Building a superpotential for the exponential well, one function at a time

In the continuum in three dimensions, H = −∇² + V(r) (ħ = 1, mass ½), with V(r) = −400e^(−r). Bound the lowest level E with ℓ = 0 and with ℓ = 1 by factorizing H. Errors are relative to the binding energy.

Bounds are rounded outwards (lower ones down, upper ones up). Errors come from the printed numbers, unless stated otherwise.

For ℓ = 0 and any φ(r), let A = d/dr − 1/r + φ. On reduced radial functions H = A†A + L, where L = V + φ′ + 2φ/r − φ², so E ≥ inf L (Barta), as A†A ≥ 0. If the solution of Au = 0 has a finite norm and energy, it gives the upper bound ⟨L⟩. Maximizing inf L is a convex problem. Of 27 candidate terms, each step adds the one that does best and can be rounded and proved in interval arithmetic, with near ties going to the shorter formula. A few of the others, picked by rank, are compared with it, using unrounded and uncertified optima. The tables give each step's bounds, L at a few radii, and the time to round and prove the lower bound. Errors are measured from the middle of the node count's interval.

1. Alone, r e^(−2r) leaves an error of 1.3%. Using r/(0.25 + r²) instead would make it 3.0 times as large, and using r e^(−4r²) instead would make it 3.2 times as large. With φ = 38r e^(−2r), L = −400e^(−r) + 114e^(−2r) − 76r e^(−2r) − 1444r²e^(−4r) ≥ −287.4, tightest at r ≈ 0.22.
2. Adding r/√(1 + r²) removes 32% of the error. That gain would be 94% as large with r e^(−r), under 1% with 1/√r and under 1% with a constant. With φ = 33r e^(−2r) + 5r/√(1 + r²), L = 15/√(1 + r²) − 25r²/(1 + r²) − 5r²/(1 + r²)^(3/2) − 400e^(−r) + 99e^(−2r) − 66r e^(−2r) − 330r²e^(−2r)/√(1 + r²) − 1089r²e^(−4r) ≥ −286.2, tightest at r ≈ 0 and 0.29. Here u = r exp(−5√(1 + r²) + 8.25e^(−2r) + 16.5r e^(−2r)).
3. Adding r e^(−10r) removes 94% of the error. That gain would be 97% as large with r/(0.25 + r²), 87% with 1/(1 + r) and 71% with 1/r. With φ = 20r e^(−2r) + 12.43r/√(1 + r²) + 7r e^(−10r), φ′ = (20 − 40r)e^(−2r) + 12.43/(1 + r²)^(3/2) + (7 − 70r)e^(−10r) and L ≥ −283.85, tightest at r ≈ 0.14 and 0.34.
4. Adding r e^(−4r²) removes 71% of the error. That gain would be 82% as large with r/√(0.25 + r²). With φ = 25.6r e^(−2r) + 11.64r/√(1 + r²) + 4.62r e^(−10r) − 3.102r e^(−4r²), φ′ = 25.6(1 − 2r)e^(−2r) + 11.64/(1 + r²)^(3/2) + 4.62(1 − 10r)e^(−10r) + 3.102(8r² − 1)e^(−4r²) and L ≥ −283.747, tightest at r ≈ 0.17 and 0.38.
5. Adding r/(0.25 + r²) removes 72% of the error. That gain would be 95% as large with r e^(−r²). With φ = 21r e^(−2r) + 10.8r/√(1 + r²) + 5.74r e^(−10r) − 5.76r e^(−4r²) + 1.7468r/(0.25 + r²), φ′ = (21 − 42r)e^(−2r) + 10.8/(1 + r²)^(3/2) + 5.74(1 − 10r)e^(−10r) + 5.76(8r² − 1)e^(−4r²) − 6.9872(1 + 2r)(2r − 1)/(1 + 4r²)² and L ≥ −283.716, tightest at r ≈ 0.096, 0.24 and 0.44.

A validated node count gives −283.704143 < E < −283.704142.
step | lower | error | upper | error | L(0.04) | L(0.12) | L(0.22) | L(0.34) | L(0.6) | time
1 | −287.4 | 1.3% | u ∉ L² | – | −283.9 | −285.1 | −287.3 | −282.9 | −246.1 | 10 ms
2 | −286.2 | 0.88% | −283.57 | 0.047% | −282.4 | −282.1 | −285.2 | −285.4 | −262.8 | 40 ms
3 | −283.85 | 0.051% | −283.7019 | 0.00079% | −282.99 | −283.82 | −283.76 | −283.84 | −279.98 | 60 ms
4 | −283.747 | 0.015% | −283.70363 | 0.00018% | −283.584 | −283.721 | −283.735 | −283.739 | −282.12 | 0.1 s
5 | −283.716 | 0.0042% | −283.70397 | 0.000061% | −283.693 | −283.714 | −283.715 | −283.706 | −283.061 | 0.1 s

Refitting without one term multiplies the final unrounded error by 6.3 (r e^(−2r)), 50 (r/√(1 + r²)), 15 (r e^(−10r)), 7.3 (r e^(−4r²)) and 3.7 (r/(0.25 + r²)).

For ℓ = 1, L = V + φ′ + 4φ/r − φ².

1. Alone, r e^(−2r) leaves an error of 2.7%. Using r/(0.25 + r²) instead would make it 1.2 times as large, and using r/√(0.04 + r²) instead would make it 1.2 times as large. With φ = 38r e^(−2r), L = −400e^(−r) + 190e^(−2r) − 76r e^(−2r) − 1444r²e^(−4r) ≥ −244.4, tightest at r ≈ 0.34.
2. Adding r/√(1 + r²) removes 68% of the error. That gain would be 94% as large with r e^(−r). With φ = 23r e^(−2r) + 9r/√(1 + r²), L = 45/√(1 + r²) − 81r²/(1 + r²) − 9r²/(1 + r²)^(3/2) − 400e^(−r) + 115e^(−2r) − 46r e^(−2r) − 414r²e^(−2r)/√(1 + r²) − 529r²e^(−4r) ≥ −240.1, tightest at r ≈ 0 and 0.39. Here u = r² exp(−9√(1 + r²) + 5.75e^(−2r) + 11.5r e^(−2r)).
3. Adding r e^(−5r) removes 98% of the error. That gain would be 97% as large with r/√(0.25 + r²). With φ = 8r e^(−2r) + 15.07r/√(1 + r²) + 9.314r e^(−5r), φ′ = (8 − 16r)e^(−2r) + 15.07/(1 + r²)^(3/2) + 9.314(1 − 5r)e^(−5r) and L ≥ −238.085, tightest at r ≈ 0.28 and 0.55.

A validated node count gives −238.043166 < E < −238.043164.
step | lower | error | upper | error | L(0.1) | L(0.22) | L(0.33) | L(0.47) | L(0.7) | time
1 | −244.4 | 2.7% | u ∉ L² | – | −222.3 | −238.4 | −244.3 | −238.4 | −207.9 | 8 ms
2 | −240.1 | 0.86% | −237.961 | 0.035% | −234.6 | −236.9 | −239.6 | −239.1 | −227.2 | 30 ms
3 | −238.085 | 0.018% | −238.043115 | 0.000021% | −237.642 | −238.049 | −238.070 | −238.064 | −237.888 | 70 ms

These factorizations alone put the excitation energy between 45.618 and 45.673.